Anharmonic zero-point energy of HGaF

In dimensionless normal coordinates q ∈ ℝ³, without rotational and Coriolis terms, model HGaF by H = Σωᵢ(pᵢ² + qᵢ²)/2 + V₃ + V₄ + 0.8Σqᵢ⁶, with pᵢ = −i∂ᵢ. In cm⁻¹, ω₁ = 1630 (Ga–H stretch), ω₂ = 631 (Ga–F stretch) and ω₃ = 512 (bend), and

V₃ = −206q₁³ + 152q₁q₃² − 35q₂³,
V₄ = 28q₁⁴ − 1.4q₁²q₂² − 92q₁²q₃² + 2.7q₂⁴ + 6.6q₃⁴.

These are the leading terms, rounded, of a fit to B3LYP/def2-TZVPP gradients, and the sextic wall is added by hand. Bound the lowest eigenvalue E. All claims are about this model, not about experiment.

Bounds, including any figure marked "at least", are rounded outwards (lower ones down, upper ones up), and the threshold for t is rounded up. Widths and percentages come from the printed numbers.

The wall is needed. Without it, the potential along q = t(1, 0, 1) is 1071t² − 54t³ − 57.4t⁴, negative beyond t = 3.88, so a wave packet moved out there has arbitrarily low energy.

The harmonic ground state has energy 1386.5, plus ¾(28 + 2.7 + 6.6) + ¼(−1.4 − 92) = 4.625 from V₄ and 4.5 from the wall. So E ≤ 1395.625. At second order, V₃'s mean slopes lower this by 233²/3260 + 52.5²/1262 = 18.84, and its three-quantum states by 9.17 (6.51 from q₁³). The result, 1367.62, is no bound.

For polynomials Wᵢ(q), ‖(∂ᵢ + Wᵢ)ψ‖² ≥ 0 says that pᵢ² ≥ ∂ᵢWᵢ − Wᵢ². So E ≥ L if the potential plus Σωᵢ(∂ᵢWᵢ − Wᵢ²)/2 − L is a sum of squares. A semidefinite program finds W and Gram matrices of sizes 13 and 7, which are then made exact and checked. The slack is the distance from L to the best upper bound, 1368.80, relative to the 26.8 by which the harmonic state lies above that.

terms in Wᵢ | coefficients | L | slack | time
linear | 7 | 873.6 | 1850% | 90 ms
linear, and qᵢ², qᵢ³ | 12 | 1233.5 | 505% | 80 ms
any quadratic (without qᵢ³) | 17 | 1006.0 | 1350% | 90 ms
cubic in qᵢ and one other mode | 30 | 1364.4 | 16% | 100 ms
any cubic | 33 | 1364.4 | 16% | 100 ms

Ritz's method gives E ≤ 1377.30 with up to 2 quanta (10 states), 1368.93 with up to 4 quanta (35 states), 1368.82 with up to 6 quanta (84 states) and 1368.80 with up to 14 quanta (680 states).

The last certificate's largest terms are

W₁ ≈ 0.99q₁ − 0.124q₁² − 0.104 + 0.048q₃² − 0.033q₁q₃²
W₂ ≈ 1.004q₂ − 0.054 − 0.054q₂² + 0.007q₂³ − 0.002q₁²q₂
W₃ ≈ 0.979q₃ + 0.139q₁q₃ − 0.072q₁²q₃ + 0.014q₃³ − 0.0001q₁q₂q₃

To first order, −206q₁³ calls for 3·(−206)/4890 = −0.13 as the coefficient of q₁² in W₁; the optimum has −0.12. The dual program is a relaxation: it minimizes the energy over moments of q that obey just these inequalities. The next table gives the fall in L when one Wᵢ alone is kept linear, and uncertified moments for linear W / cubic W / the best Ritz state.

mode | loss | ⟨q⟩ | ⟨q²⟩ | ⟨q⁴⟩
1 (1630) | 310 | 0.140 / 0.148 / 0.143 | 0.950 / 0.558 / 0.548 | 19.45 / 0.85 / 0.94
2 (631) | 22 | 0.037 / 0.081 / 0.078 | 0.533 / 0.506 / 0.502 | 2.19 / 0.77 / 0.76
3 (512) | 15 | 0 | 0.867 / 0.515 / 0.510 | 16.02 / 0.83 / 0.77

Of the first row's slack, the second row (one-mode terms) removes 73%, and the fourth (those and pairs of modes) 99.11%. For this model of HGaF, 1364.4 ≤ E ≤ 1368.80, a width of 0.32% of E. The harmonic value 1386.5 is too high by at least 17, and the second-order one is not excluded. With the wall raised from 0.8, the same methods give [1371.1, 1378.8] (width 7.7) at 2.4 and [1390, 1408] (width 18) at 8.

Gaps and ratios use the printed bounds unless stated. Intermediate decimals and uncertified values are each rounded from full precision. The final lower bound is the row 'any cubic', and needs its whole certificate, not just the terms printed.